Pairing the squares of a quadratic Hamiltonian

A particle in the plane has coordinates x, y and momenta p, q, with [x, p] = [y, q] = i. Find the lowest energy E₀ of H = (p − 6y)² + (−x + y + q)² + (3x + 2y + q)² + (3y − p)².

E₀ is rounded down, and the product state's energy is rounded up. Percentages come from the rounded numbers as printed.

Number the squared operators in order, with [Lⱼ, Lₖ] = icⱼₖ. Then Lⱼ² + Lₖ² ≥ |cⱼₖ|, the difference being (Lⱼ ± iLₖ)†(Lⱼ ± iLₖ). The pairings give
  c₁₂ = 1 − 6 = −5 and c₃₄ = −3 − 3 = −6: H ≥ 11
  c₁₃ = −3 − 6 = −9 and c₄₂ = −1 + 3 = 2: H ≥ 11
  c₁₄ = 0 and c₂₃ = 1 − 2 = −1: H ≥ 1

Rotating L₂, L₃ and L₄ keeps H, and turns the first pairing's bound into n·(e ± b) for any unit vector n, where e and b are the two columns above. A rotation of all four makes two pairs that commute with each other, so the best n is sharp. Here e + b = (−11, −7, −1) and e − b = (1, −11, 1), with squared lengths 171 and 123. So E₀ = 3√19 > 13.07669.

With symmetrized products, H = 10x² + 10xy + 4xq + 50y² − 18yp + 6yq + 2p² + 2q². The best centred product state has √(10·2) + √(50·2 − 3²) = 2√5 + √91 < 14.01153, which is 7.1% too high, while the best plain pairing, 11, is 16% too low.